Zero-point energy of ²⁸Si⁸⁰Se from local energies

The ¹Σ⁺ state of ²⁸Si⁸⁰Se, not rotating, is modelled in cm⁻¹ on the whole line by

H = −1.83 d²/dx² + V, V = 45250y² + 1500y³ + 1600y⁴, y = 1 − e⁻ˣ < 1.

Here x = 1.5(r − 2.082) for a bond length r in Å, and the reduced mass 20.722 u gives the kinetic coefficient K = 1.83. V was fitted to CCSD(T)/def2-TZVPP energies from 1.87 to 2.36 Å (rms error 0.9 cm⁻¹ about its unrounded minimum) and made to keep a single well outside that range; the rounded numbers define H.

Enclose the lowest eigenvalue E₀, and test the spectroscopic formulas for ²⁸Si⁸⁰Se against it. All claims are about this model, not about experiment.

Bounds, including any figure marked "at least", are rounded outwards (lower ones down, upper ones up). Slacks and percentages come from the printed numbers.

Expanding, V = 45250(x² − 0.9669x³ + 0.569x⁴ + …). Perturbation theory then gives levels Y₀₀ + ωₑ(v + ½) − ωₑxₑ(v + ½)², with ωₑ = 2√(1.83·45250) = 575.5258465, ωₑxₑ = 1.6457152 and Dunham's constant Y₀₀ = 0.0162424.

A Morse curve D(y − η)² has levels (2v + 1)√(KD)(1 − η) − K(v + ½)². With D = 44913 and η = −8×10⁻⁵, V minus that curve is about −0.0002874 − 7.186y + 337y² + 1500y³ + 1600y⁴, which is at least −0.037 (lowest at y = 0.010). So

E₀ ≥ √(1.83·44913)·1.00008 − 1.83/4 − 0.037 ≥ 286.21.

For A = d/dx + W(y), H = K A†A + U with U = V − KW² + K(1 − y)dW/dy, so E₀ ≥ min U. A linear W repeats the Morse comparison. A term wy² in W would cancel the 1500y³ at w ≈ 2.61, and keeps U bounded below for |w| < √(1600/1.83) = 29.6. Take

W = −0.48343 + 157.257y + 2.605y²,
U ≈ 287.3526 − 0.002739y − 10.39y² + 0.6646y³ + 1588y⁴.

U has minima 287.3357 at y = −0.057 and 287.3356 at y = 0.057, so E₀ ≥ 287.335. That removes 97% of the Morse bound's slack. It is still 0.033 under the best upper bound below, 287.3676384. In an uncertified grid solution the discarded K⟨A†A⟩ accounts for under 10⁻⁵ cm⁻¹, and the rest is the mean of U above the bound.

From above, take φ = exp(−156.82x − 157.3e⁻ˣ). Integrating by parts, 314.6⟨yⁿ⁺¹⟩ = (0.96 − n)⟨yⁿ⟩ + n⟨yⁿ⁻¹⟩, so ⟨y⟩ = 0.003051, ⟨y²⟩ = 0.00317825156, ⟨y³⟩ = 8.8926×10⁻⁶ and ⟨y⁴⟩ = 3.0250×10⁻⁵. The kinetic energy is 1.83·156.82/2, and

E₀ ≤ ⟨H⟩ ≈ 143.490300 + 143.815883 + 0.013339 + 0.048400, at most 287.36793.

The local energy Hφ/φ ≈ 287.437 − 11.51y − 30.22y² + 1500y³ + 1600y⁴ has variance σ² = 0.44300. Also V ≥ 44900y² − 1, which puts E₁ above 854.8. Temple's inequality, E₀ ≥ ⟨H⟩ − σ²/(E₁ − ⟨H⟩), then lowers ⟨H⟩ by 0.44300/(854.8 − 287.36793) ≈ 0.000781, to E₀ ≥ 287.36714.

Now multiply φ by a polynomial F(y). Any positive ψ gives Barta's bound E₀ ≥ min Hψ/ψ, which is the factorization with W = −ψ′/ψ; a linear program chooses F for it. Temple's bound uses the F of lowest energy (Ritz's). Each slack is the distance below 287.3676384, relative to the anharmonic shift |E₀ − ωₑ/2| = 0.395.

degree ≤ | Barta | slack | Temple | slack | Ritz (upper) | time
0 | 150.08 | 34800% | 287.36714 | 0.13% | 287.36793 | 200 ms
2 | 286.54 | 210% | 287.36715 | 0.12% | 287.36789 | 400 ms
4 | 287.306 | 16% | 287.3676378 | 0.00015% | 287.3676385 | 400 ms
6 | 287.3658 | 0.47% | 287.3676383 | 2.5×10⁻⁵% | 287.3676384 | 800 ms
8 | 287.367615 | 0.0059% | 287.3676383 | 2.5×10⁻⁵% | 287.3676384 | 1.2 s

Barta's certificate for degree ≤ 6 is F = 1 + 0.0035487y + 0.0196y² − 0.8504y³ − 1.34y⁴ − 0.92y⁵ + 2.1y⁶. Its local energy dips to 287.36587 at y = −0.111, 287.36584 at y = −0.008 and 287.36583 at y = 0.086, while φ has an rms width of 0.056 in y. Sturm's theorem shows that neither F nor (H − 287.3658)(Fφ)/φ has a root with y ≤ 1.

Barta's bound passes Temple's for φ alone at degree 8. For ²⁸Si⁸⁰Se the best enclosure is 287.3676383 ≤ E₀ ≤ 287.3676384 cm⁻¹. Hence ωₑ/2 = 287.763 is too high by at least 0.39, ωₑ/2 − ωₑxₑ/4 = 287.3515 is too low by at least 0.016 and ωₑ/2 − ωₑxₑ/4 + Y₀₀ = 287.3677369 is too high by at least 9.8×10⁻⁵.

Gaps and ratios use the printed bounds unless stated. Intermediate decimals and uncertified values are each rounded from full precision. The final lower bound is the table's at degree 6, and the worked certificates are lower rungs.